Bounds on ground-state correlations in the ionic Hubbard model on the decorated triangular lattice at n = 7/8

Spin-½ electrons move on an infinite two-dimensional lattice with sites A, B, C and D in each cell. Each cell's bonds, with the far end's cell offset in brackets, are A–B, A–C, A–D, B–A(1,0), C–A(0,1), D–A(1,1). Coordination numbers are 6 for A, and 2 for B, C and D.

  H = −Σ_bonds t T_ij + Σ_sites [U d_i + ε n_i],

with T_ij = Σ_σ (c†_iσ c_jσ + h.c.), n_i = n_i↑ + n_i↓ and d_i = n_i↑ n_i↓. Here t = 1 and U = 8; ε = 1 on A; ε = −1 on B, C and D. There are n = 7/8 electrons per site, or 7/2 per cell, and e is the ground-state energy per site. What can be proved about ⟨d(A00)⟩ and ⟨n(B00)⟩ and about other local means, in any ground state averaged over the translations and point symmetries of H? Sites are named by position, so B10 is site B of cell (1,0).

Bounds and proved ranges are rounded outwards (lower ends down, upper ends up). Percentages and ratios come from the printed numbers.

Averaging also over spin rotations changes none of the means bounded here. The state's expectation values (moments) have the given density, and obey four more kinds of constraint. Minimizing and maximizing a mean over all symmetric moments that do so is a semidefinite program, whose dual certifies the range.

Positivity: ⟨O†O⟩ ≥ 0 for every O on one bond, and for all linear combinations of the following. Operators are taken from windows: those of radius 0 to 2, counted in bonds, around the sites A00 B00 D00 hold 3, 9 and 22 sites. The largest supplies c_i; b_i. That of radius 1 supplies S_i; {n_i, n_i²}; c_i c_i; c†_i c_j; c_i c_j; ñ_i c_j; S_i c_j; c†_i c_j c_j; S_i S_j. Here a pair i, j is a bond; ñ_i = n_i − 1; b_iσ = (2n_i,−σ − 1)c_iσ; S is the spin. Adjoints and all spin components are included. These involve 660 moments and give e ≥ −1.246.

Energy: a ground state lies below every trial state. Uncorrelated sites, filled at random so as to minimize just the on-site terms, have energy −0.625. A Hartree–Fock state in a tripled cell (local spins up to 0.47, a net spin of 0.12 per site, densities that differ by up to 0.53 on equivalent sites) gives e ≤ −1.027. Separate strips holding 8/9 of the bonds, in matrix-product states of bond dimension 120, give e ≤ −1.064. So the moments' energy is held below −1.064.

Stationarity: ⟨[H, O]⟩ = 0 for every number-conserving O. A search among O of low degree gave 29 independent equations with no new moments, raising the bound to −1.235. Examples follow. We write P_ij = c†_i↑ c†_i↓ c_j↓ c_j↑ + h.c., X_ij = Σ_σ (c†_iσ c_jσ + h.c.) n_i,−σ, Y_ij = Σ_σ (c†_iσ c_jσ + h.c.)(n_i,−σ − n_j,−σ)², S_ij = ½ c†_i σ c_j + h.c. (σ being the Pauli matrices) and R_kij = c†_k↑ c†_k↓ (c_i↓ c_j↑ + c_j↓ c_i↑) + h.c.
O = Σ_σ n_i,−σ c†_iσ c_jσ − h.c., with i = A10, j = B10, gives after merging equivalent terms
  4⟨d(A10)⟩ − ⟨n(A10) n(B10)⟩ + 4⟨S(A10)·S(B10)⟩ + 2⟨P(A10,B10)⟩ + 6⟨X(A10,B10)⟩ − 4⟨X(B10,A10)⟩ + 4⟨Y(A10,B10)⟩ + ⟨X(A10,A20)⟩ − ⟨n(A10) T(B10,C10)⟩ + 4⟨S(A10)·S(B10,C10)⟩ + 2⟨R(A10,B10,C10)⟩ − ⟨n(A10) T(B10,D10)⟩ + 4⟨S(A10)·S(B10,D10)⟩ + 2⟨R(A10,B10,D10)⟩ − 0.5⟨n(A10) T(B00,B10)⟩ + 2⟨S(A10)·S(B00,B10)⟩ + ⟨R(A10,B00,B10)⟩ = 0.
Without stationarity, the moments found at the lowest and highest ⟨d(A00)⟩ make it −1.83 and 2.32.
O = Σ_σ c†_iσ c_jσ − h.c., with i = B10, j = A10, gives after merging equivalent terms
  −2⟨n(A10)⟩ + 2⟨n(B10)⟩ − 2⟨T(A10,B10)⟩ − 8⟨X(A10,B10)⟩ + 8⟨X(B10,A10)⟩ + 2⟨T(B10,C10)⟩ + 2⟨T(B10,D10)⟩ − ⟨T(A10,A20)⟩ + ⟨T(B00,B10)⟩ = 0.
Without stationarity, the moments found at the lowest and highest ⟨d(A00)⟩ make it 1.56 and −2.29.
O = Σ_σ n_i,−σ c†_iσ c_jσ − h.c., with i = B10, j = A10, gives after merging equivalent terms
  4⟨d(B10)⟩ − ⟨n(A10) n(B10)⟩ + 4⟨S(A10)·S(B10)⟩ + 2⟨P(A10,B10)⟩ − 4⟨X(A10,B10)⟩ + 2⟨X(B10,A10)⟩ + 4⟨Y(A10,B10)⟩ + 2⟨X(B10,C10)⟩ + 2⟨X(B10,D10)⟩ + ⟨X(B00,B10)⟩ − 0.5⟨n(B10) T(A10,A20)⟩ + 2⟨S(B10)·S(A10,A20)⟩ + ⟨R(B10,A10,A20)⟩ = 0.
Without stationarity, the moments found at the lowest and highest ⟨d(A00)⟩ make it 0.38 and −0.35.

Stability: the state is a ground state of H − μN for some chemical potential μ, so ⟨O†[H − μN, O]⟩ ≥ 0. This is imposed for linear combinations of one-site operators from the window of radius 1. Since μ is unknown, they have to conserve N. For Hermitian O it is the sum rule ⟨[O, [H, O]]⟩ ≥ 0:
  O = d(A00) gives 6⟨X(A00,B00)⟩ ≥ 0;
  O = n(A00) gives 6⟨T(A00,B00)⟩ ≥ 0.

The table has the proved ranges as constraints are added, and then as some are weakened again.
constraints | ⟨d(A00)⟩ | ⟨n(B00)⟩ | seconds
single bonds and energy | 0.000 to 0.547 | 0.659 to 1.107 | <0.1
positivity and energy | 0.000 to 0.159 | 0.847 to 1.042 | 3
+ stationarity | 0.005 to 0.107 | 0.893 to 0.991 | 3
+ stability | 0.005 to 0.107 | 0.893 to 0.991 | 4
all four, with the mean-field ceiling −1.027 | 0.002 to 0.120 | 0.885 to 0.997 | 4
no energy ceiling | 0.000 to 0.945 | 0.521 to 1.167 | 3
no energy ceiling and no stability | 0.000 to 0.989 | 0.503 to 1.167 | 3
For ⟨d(A00)⟩, stationarity narrows the range by 36%. With no ceiling it is 9.3 times as wide. For ⟨n(B00)⟩, stationarity narrows the range by 50%. With no ceiling it is 6.6 times as wide.

With all constraints, the proved ranges are these, beside uncertified values.
mean | bonds apart | proved range | best trial state | mean field
⟨n(B00)⟩ | 0 | 0.893 to 0.991 | 0.949 | 0.961
⟨n(A00)⟩ | 0 | 0.527 to 0.821 | 0.653 | 0.616
⟨d(A00)⟩ | 0 | 0.005 to 0.107 | 0.028 | 0.046
⟨d(B00)⟩ | 0 | 0.007 to 0.061 | 0.022 | 0.026
⟨T(A00,B00)⟩ | 1 | 0.398 to 0.677 | 0.469 | 0.473
⟨T(A00,A10)⟩ | 2 | −0.398 to 0.478 | 0.076 | 0.111
⟨T(B00,B10)⟩ | 2 | −0.539 to 0.623 | 0.020 | 0.027
⟨T(B00,D00)⟩ | 2 | −0.297 to 0.339 | 0.028 | 0.011
⟨S(A00)·S(B00)⟩ | 1 | −0.254 to 0.057 | −0.106 | −0.096
⟨S(B00)·S(B10)⟩ | 2 | −0.662 to 0.250 | 0.010 | 0.061
⟨S(A00)·S(A10)⟩ | 2 | −0.227 to 0.250 | 0.002 | 0.024
⟨S(B00)·S(C00)⟩ | 2 | −0.333 to 0.250 | 0.026 | 0.046
⟨n(A00) n(B00)⟩ | 1 | 0.479 to 0.748 | 0.593 | 0.562
⟨n(B00) n(C00)⟩ | 2 | 0.738 to 1.016 | 0.899 | 0.923
⟨n(B00) n(B10)⟩ | 2 | 0.686 to 1.025 | 0.899 | 0.924
⟨P(A00,B00)⟩ | 1 | −0.019 to 0.060 | 0.015 | 0.021

The sign of the spin correlation is left open for ⟨S(A00)·S(B00)⟩, ⟨S(B00)·S(B10)⟩, ⟨S(A00)·S(A10)⟩ and ⟨S(B00)·S(C00)⟩. The ranges prove, for instance, ⟨n(B00)⟩ > ⟨n(A00)⟩. They exclude none of the mean-field values. The energy itself is known to 39% of the 0.439 gained over the uncorrelated sites: −1.235 ≤ e ≤ −1.064.